The Hartree–Fock weight in heptafulvene, from energy moments

Heptafulvene, C₈H₈, is the planar ring C(CH₂)–CH–CH–CH–CH–CH–CH, numbered 1 to 7 in that order, with C8 on C1. The ring atoms lie on a circle in the yz plane, with z pointing from its centre to C1 and numbers increasing from +z towards +y, and outside bonds are radial (120° angles within substituents). Its bonds, and their symmetric copies, are C1–C2 = 1.47, C2–C3 = 1.36, C3–C4 = 1.45, C4–C5 = 1.36, C1–C8 = 1.37 and C–H = 1.09 Å. Ĥ is the Coulomb Hamiltonian of 8 π electrons (48 more are frozen) in 8 orbitals: π₁² π₂² π₃² π₄² of Hartree–Fock (RHF) in cc-pVDZ, and the 4 virtual π combinations closest to the STO-3G space. Its rounded integrals define a finite-basis problem, not the continuum one. Energies are in mEh, with totals counted from E(RHF) = −307.557 Eh. The Fock levels are π₁ −496 (17% on C1), π₂ −404 (25% on C1), π₃ −386 (26% each on C3 and C6), π₄ −257 (30% on C8), π₅ 162 (22% each on C2 and C7), π₆ 204 (34% on C8), π₇ 416 (27% each on C4 and C5) and π₈ 430 (34% on C1). Percentages are uncertified weights of orbitals on atoms and, below, of vectors in excitations i → a of the RHF determinant (only the largest are listed).

ψ is the lowest of 900 ¹A₁ states (in C₂v), with energy E₀. Bound w = |⟨Φ|ψ⟩|², for the RHF determinant Φ, from its Lanczos coefficients a_k (diagonal) and b_k, which encode its energy moments, and a sharp floor under the second level. Bounds are rounded outwards. Widths are taken from the printed bounds; other table entries, intermediate steps and diagnostics use unrounded values.

As exceptions, (V/D)², the share of the variance and the share of the slack come from the printed numbers.

The second ¹A₁ level (22% π₄ → π₆), rounded down, is β = 171. A verified Cholesky factorization of Ĥ − β plus a rank-one term proves that only ψ lies below it (this step needs the whole matrix, and is not timed below). So w is Φ's whole weight below 171. These are the heaviest excitations in ψ, each with the norm V and mean energy D of its part of ĤΦ, and the first-order weight (V/D)² (all uncertified):
excitation | coupling V | energy D | (V/D)² | weight in ψ
π₄² → π₆² | 64 | 558 | 0.013 | 0.013
π₃ π₄ → π₅ π₆ | 55 | 676 | 0.0066 | 0.011
π₁ π₄ → π₅ π₇ | 60 | 1067 | 0.0032 | 0.0075
π₄² → π₅² | 29 | 474 | 0.0037 | 0.0074
π₂ π₄ → π₆² | 39 | 766 | 0.0026 | 0.0070

Their V² make up 18% of the variance, b₁² = 271.68². With a₁ = 0, Cantelli's inequality gives w ≥ 171²/(171² + 271.68²) ≈ 0.283. Next, a₂ = 773.80, so the Ritz values are 386.9 ∓ √(386.9² + 271.68²) = −85.86 and 859.66. As E₀ is below the first, averaging (Ĥ − 859.66)² in Φ gives w ≤ (271.68² + 859.66²)/945.52² ≈ 0.910 (Gauss). For the other side, the pivots of the Lanczos matrix minus β start from d₁ = −171, with d₂ = 773.80 − 171 + 271.68²/171 = 1034.4. Closing the chain with a* = β + b₂²/d₂ = 171 + 412.24²/1034.4 = 335.3 makes β an eigenvalue, with the levels −134.9, 171 and 1073 (Gauss–Radau) and the lowest eigenvector (1, −0.4965, 0.4353). No spectrum with these moments has less weight below β (Chebyshev–Markov–Stieltjes), so w ≥ 1/(1 + 0.4965² + 0.4353²) ≈ 0.696.

Repeating this for 9 steps (3 ms to find a_k and b_k), the lowest levels also enclose E₀ (Lehmann, Ritz). The last column uses the uncertified w = 0.8580:
k | a_k | b_k | d_k | a* | E₀ ≥ | E₀ ≤ | w ≥ | w ≤ | width/(1 − w)
1 | 0 | 272 | −171 | −261 | −431.7 | 0 | 0.283 | 1 | 5.0
2 | 774 | 412 | 1034 | 335 | −134.9 | −85.8 | 0.696 | 0.910 | 1.5
3 | 1316 | 601 | 981 | 539 | −107.8 | −98.1 | 0.817 | 0.876 | 0.42
4 | 1562 | 774 | 1022 | 758 | −103.3 | −100.7 | 0.845 | 0.866 | 0.15
5 | 1810 | 886 | 1053 | 916 | −102.27 | −101.46 | 0.8535 | 0.8610 | 0.053
6 | 2032 | 910 | 1116 | 913 | −101.96 | −101.70 | 0.8564 | 0.8592 | 0.020
7 | 1914 | 849 | 1002 | 890 | −101.870 | −101.790 | 0.85739 | 0.85837 | 0.0069
8 | 2120 | 899 | 1230 | 828 | −101.837 | −101.813 | 0.85779 | 0.85812 | 0.0023
9 | 2129 | 855 | 1301 | 733 | −101.8259 | −101.8198 | 0.857952 | 0.858045 | 0.00065

At k = 3, 69% of the slack is in the lower bound, whose spectrum puts 0.095 at 171. The true second level has 1.3×10⁻⁵, and the heaviest excited levels have 0.013 at 260 (48% π₄ → π₆), 0.0098 at 472 (31% π₄² → π₆²) and 0.021 at 541 (14% π₂ π₄ → π₆²), uncertified. Lowering β to 35 or −47 would leave w ≥ 0.705 or 0.348. Knowing E₀ = −101.82 would give Eckart's w ≥ 171/272.82 ≈ 0.626, and Gordon's w ≤ 1/(1 + (101.82/271.68)²) ≈ 0.877, and then [0.828, 0.863] at k = 2, [0.8522, 0.8594] at k = 3 and [0.8564, 0.8585] at k = 4.